A spin-1 Coulomb problem with Rashba coupling, in a Zeeman field

In effective atomic units, H = ½p² + 0.2(S_xp_y − S_yp_x) − S_z − 1/r, with spin-1 matrices S. Enclose E, the lowest level with J_z = L_z + S_z = 1 and even parity in z, in the 3D continuum.

Bounds are rounded outwards (lower ones down, upper ones up), and each ε up to which W ≥ 0 is proved is rounded down. Gaps and percentages come from the printed numbers.

Without the attraction, H₀ has the lowest band ½p² − √((0.2p_y)² + (0.2p_x)² + 1²). At its minimum the spin lies along the field, and the energy is E₀ = −1.

Absorbing the coupling into a matrix gauge field costs at most (0.04 + 0.04)/2, so the diamagnetic inequality gives E ≥ −0.5 − 0.04 − 1 = −1.54. Giving 0.48p² to the attraction puts its lowest level in this sector, n = 1, at −0.5/0.96. Then the band of H₀ − 0.48p² starts at −1. Together, E ≥ −1.5209. From above, the trial function e^(−λr) with nℓ, m, spin = 1s, 0, +1 has ⟨H⟩ = 0.5λ² − λ − 1, and λ = 1 gives E ≤ −1.5.

To prove E ≥ ε, show that H − ε has no negative eigenvalue. For a share t of the kinetic energy, write H − ε = [t(p² + λ²)/2 − 1/r] + W. The bracket is diagonal in the Sturmians, which are Coulomb functions with the common exponent λ and ⟨1/r⟩ = 1. Its entries are tλn − 1, with n = radial nodes + ℓ + 1, so only the first few are negative. If W ≥ 0, then W ≥ WP(PWP)⁻¹PW for any projector P (Aronszajn), and with P on a few Sturmians that leaves a finite matrix. For one function φ, with w = ⟨s, Wφ⟩ on each Sturmian s, the determinant changes sign, so that one negative eigenvalue is lifted, if ⟨φ, Wφ⟩ + Σw²/(tλn − 1) < 0. Sturmians left out of a table have w = 0.

Take t = 0.968, λ = 1 and ε = −1.5148. Then the band of H₀ − 0.484p² starts at −0.2²/0.064 − 0.032·1²/0.08 = −1.025. That is at least ε + tλ²/2 = −1.0308, so W ≥ 0. For the single Sturmian φ with nℓ, m, spin = 1s, 0, +1,
  Wφ = [0.032/r + 1.0148 + 0.2(S_xp_y − S_yp_x) − S_z]φ.
The table has each operator's element between s and φ at λ = 1. By scaling, w is their sum with the weights 1.0148, 0.2 and −1, plus 0.032 for s = φ.
s (nℓ, m, spin) | overlap | S_xp_y − S_yp_x | S_z | w | tλn − 1 | w²/(tλn − 1)
1s, 0, +1 | 1 | 0 | 1 | 0.046800 | −0.032 | −0.068445
2s, 0, +1 | −√2/2 | 0 | −√2/2 | −0.010465 | 0.936 | 1.17e-4
2p, 1, 0 | 0 | −√2/2 | 0 | −0.14142 | 0.936 | 0.021367
The last column and ⟨φ, Wφ⟩ = 0.046800 add up to −1.6e-4 < 0. That lifts the bracket's only negative entry, so E ≥ −1.5148.

A mixture φ = Σ c·s does better, at t = 0.7, λ = 1.2 and ε = −1.508. Then the band of H₀ − 0.35p² starts at −1. That covers ε + tλ²/2 = −1.004. With ⟨X⟩ for ⟨s, Xφ⟩ at λ = 1.2,
  w = ⟨s, Wφ⟩ = 0.36·n·c + 0.788⟨1⟩ + 0.2⟨S_xp_y − S_yp_x⟩ − ⟨S_z⟩.
s (nℓ, m, spin) | c | ⟨1⟩ | ⟨S_xp_y − S_yp_x⟩ | ⟨S_z⟩ | w | tλn − 1 | w²/(tλn − 1)
1s, 0, +1 | 20 | 17.845 | −0.70711 | 17.845 | 3.275 | −0.16 | −67.04
2s, 0, +1 | −2 | −15.12 | 0 | −15.12 | 1.765 | 0.68 | 4.581
2p, 1, 0 | 1 | 1.6667 | −14.142 | 0 | −0.7950 | 0.68 | 0.9294
3s, 0, +1 | 0 | 2.041 | 0.4082 | 2.041 | −0.3511 | 1.52 | 0.081
3p, 1, 0 | 0 | −0.8333 | 2.000 | 0 | −0.2566 | 1.52 | 0.043
3d, 2, −1 | 0 | 0 | −1.414 | 0 | −0.2828 | 1.52 | 0.053
3d, 0, +1 | 0 | 0 | −0.5774 | 0 | −0.1155 | 1.52 | 0.0088
Here Σ cw = 61.18 and the last column sums to −61.34. Their total is negative, so E ≥ −1.508.

Now P takes all Sturmians with n ≤ N. The upper bound is Rayleigh–Ritz's in the same shells, with its own λ, and both are checked in interval arithmetic.
N | functions | λ | t | lower | upper | gap/binding | seconds, given λ
1 | 1 | 1 | 0.968 | −1.5148 | −1.5000 | 0.029 | 0.01
2 | 3 | 1.2 | 0.7 | −1.50748 | −1.50701 | 9.3e-4 | 0.009
3 | 7 | 1.2 | 0.7 | −1.507276 | −1.507254 | 4.3e-5 | 0.009
5 | 19 | 1.2 | 0.7 | −1.507265220 | −1.507265139 | 1.6e-7 | 0.01
The binding energy obeys 0.507265139 ≤ E₀ − E ≤ 0.507265220, and relative gaps use its lower end. The earlier lower bounds fall short of the best upper one by 6.5% (diamagnetic inequality), 2.7% (shared kinetic energy), 1.5% (one-function projection) and 0.14% (mixture).

Perturbation theory from −1/2 adds −1 at first order, and −0.02 (ℓ = 1) at second order. Its total, −1.5200, is below the best lower bound by 2.5% of the binding energy.

At N = 3 and λ = 1.2, a small t leaves more Sturmians with tλn < 1, and a large t makes W ≥ 0 fail sooner:
t | 1/(tλ) | W ≥ 0 is proved up to ε = | lower
0.07 | 11.9 | −1.0504 | none found
0.2 | 4.17 | −1.1440 | none found
0.4 | 2.08 | −1.2880 | −1.507315
0.7 | 1.19 | −1.5040 | −1.507276
0.84 | 0.992 | −1.6048 | −1.6049

The best Ritz function's moments (uncertified), with the first trial's in brackets, are ⟨1/r⟩ ≈ 1.01 (1.00), ⟨r⟩ ≈ 1.48 (1.50), ⟨S_xp_y − S_yp_x⟩ ≈ −0.0734 (0) and ⟨S_z⟩ ≈ 0.996 (1.00). The weights of ℓ = 0, 1 and 2 are 0.99557, 0.00439 and 3.3e-5.

Other levels, bounded the same way:
sector | level | lower | upper | level − E ≥ | ≤
J_z = 0, even in z | 1 | −1.13107 | −1.13106 | 0.37619 | 0.37621
J_z = 2, even in z | 1 | −1.12860 | −1.12859 | 0.37866 | 0.37868
J_z = −1, even in z | 1 | −1.05767 | −1.05766 | 0.44959 | 0.44961

The sector's lowest level of H + gS_z is concave in g, and its slope is the mean ⟨S_z⟩. So the chords between lower bounds at ±g and E ≤ −1.507265139 enclose that mean.
g | lower at g | lower at −g | mean ≥ | ≤
0.3 | −1.208906635 | −1.806152411 | 0.9945 | 0.9963
0.03 | −1.477400306 | −1.537135214 | 0.99549 | 0.99567
0.003 | −1.504278495 | −1.510251996 | 0.995548 | 0.995619